Electron capture from N⁶⁺ (n = 3) into Al¹²⁺ (n = 5)

An electron in ℝ³ has H = −½Δ − 13/r_A − 7/r_B in atomic units, with A and B fixed R apart. In ξ = (r_A+r_B)/R and η = (r_B−r_A)/R, the level 6gσ of AlN¹⁹⁺ has axial angular momentum m = 0, one node in ξ and 4 nodes in η, and 7hσ has one more in η (the names are those of the united atom). How close do their energies E come for 6 ≤ R ≤ 9?

Bounds are rounded outwards (lower ones down, upper ones up). Percentages and the tables' bounds on the gap come from the printed numbers.

A's n = 5 parabolic state with n₁ = 1, n₂ = 3 has E ≈ −169/50 − 7/R − 105/(13R²), and B's n = 3 state with n₂ = 1 has E ≈ −49/18 − 13/R + 468/(49R³). To order 1/R these uncertified curves meet at 6/(148/225) = 9.12, and with all their terms at 7.11. Their combinations have 3 + 1 = 4 or 5 nodes in η.

With E = −2p²/R², 2r_Ar_B(H−E) is the sum of X = −∂(ξ²−1)∂ + p²(ξ²−1) − 20Rξ on ξ > 1 and Y = −∂(1−η²)∂ + p²(1−η²) − 6Rη on |η| < 1. Both levels use X's second eigenvalue α, with Y's fifth or sixth β. Those never coincide, so 6gσ and 7hσ can't cross. As α + β grows with p and vanishes at a level, the level is above a trial energy exactly when α + β > 0 there. On Laguerre and Legendre series, X and Y are diagonal plus a sum of squares. Dropping the squares beyond a cut gives exact floors under α and β, and zeroing the coefficients beyond it gives ceilings.
At R = 7.33 and p = 10.99, 6gσ has α ≤ −96.97 and β ≤ 96.93, so α + β ≤ −0.04, and 7hσ has α ≥ −96.98 and β ≥ 97.09, so α + β ≥ 0.11. In Y, 120.8(1−η²) − 43.98η crests at η = −0.18 with the value 124.8, 27.9 above 6gσ's β ≈ 96.9, so the electron has to tunnel from B to A.

At 7.33, cuts at N Laguerre and L Legendre terms give:
N | L | 6gσ | 7hσ | apart by at least | time
3 | 9 | [−8.17, −4.46] | [−6.51, −3.95] | overlap | 7 ms
3 | 11 | [−5.49, −4.48] | [−4.76, −4.28] | overlap | 7 ms
3 | 13 | [−4.70, −4.48] | [−4.54, −4.45] | overlap | 7 ms
4 | 15 | [−4.512, −4.496] | [−4.493, −4.488] | 0.003 | 7 ms
4 | 17 | [−4.49872, −4.49794] | [−4.49077, −4.49012] | 0.00717 | 8 ms
5 | 19 | [−4.49806, −4.49804] | [−4.49021, −4.49020] | 0.00783 | 8 ms

From 6 to 9 the two trade places. The last column has each one's probability (uncertified) of being on B's side of the crest in Y's potential.
R | 6gσ | 7hσ | gap ≤ | on B
6 | [−4.91, −4.90] | [−4.79, −4.78] | 0.13 | 0.91, 0.10
7.1 | [−4.554, −4.553] | [−4.536, −4.535] | 0.019 | 0.88, 0.12
7.25 | [−4.5160, −4.5159] | [−4.5066, −4.5065] | 0.0095 | 0.68, 0.32
7.33 | [−4.498044, −4.498043] | [−4.490204, −4.490203] | 0.00785 | 0.39, 0.61
7.4 | [−4.4842, −4.4841] | [−4.4749, −4.4748] | 0.0094 | 0.16, 0.84
7.5 | [−4.467, −4.466] | [−4.453, −4.452] | 0.015 | 0.04, 0.96
9 | [−4.261, −4.260] | [−4.163, −4.162] | 0.099 | <0.01, >0.99

A table says nothing between its rows, but the product RE falls as R grows, by the virial theorem. So on a stretch [x, y] the gap is at least (y × 7hσ's floor at y − x × 6gσ's ceiling at x)/y. For instance,
on [8.8, 9], (8.8×4.283 − 9×4.163)/9 ≥ 0.0248;
on [8.63, 8.8], (8.63×4.303 − 8.8×4.196)/8.8 ≥ 0.0238;
on [8.48, 8.63], (8.48×4.322 − 8.63×4.225)/8.63 ≥ 0.0218;
on [7.3344, 7.3401], (7.3344×4.4971 − 7.3401×4.4881)/7.3401 ≥ 0.00550;
on [7.3288, 7.3344], (7.3288×4.4982 − 7.3344×4.4893)/7.3344 ≥ 0.00546;
on [7.3232, 7.3288], (7.3232×4.4994 − 7.3288×4.4905)/7.3288 ≥ 0.00546;
on [6.04, 6.2], (6.04×4.887 − 6.2×4.737)/6.2 ≥ 0.0238;
on [6, 6.04], (6×4.9 − 6.04×4.78)/6.04 ≥ 0.0875.
77 stretches prove a gap of at least 0.00500, 145 stretches (1.7 s) prove 0.00720, and 284 stretches (3.4 s) prove 0.00770. So the least gap is in [0.00770, 0.00785], which fixes it to 1.9%; its top end is 0.29% of N⁶⁺'s n = 3 binding energy.

The slopes of the two series differ by 6/R² − 16.2/R³ − 28.7/R⁴ = 0.0606 at R = 7.33. With that, Landau–Zener theory (no bound) gives even odds of capture in one passage at the radial speed π(0.00785)²/(2 ln 2 × 0.0606) = 0.0023.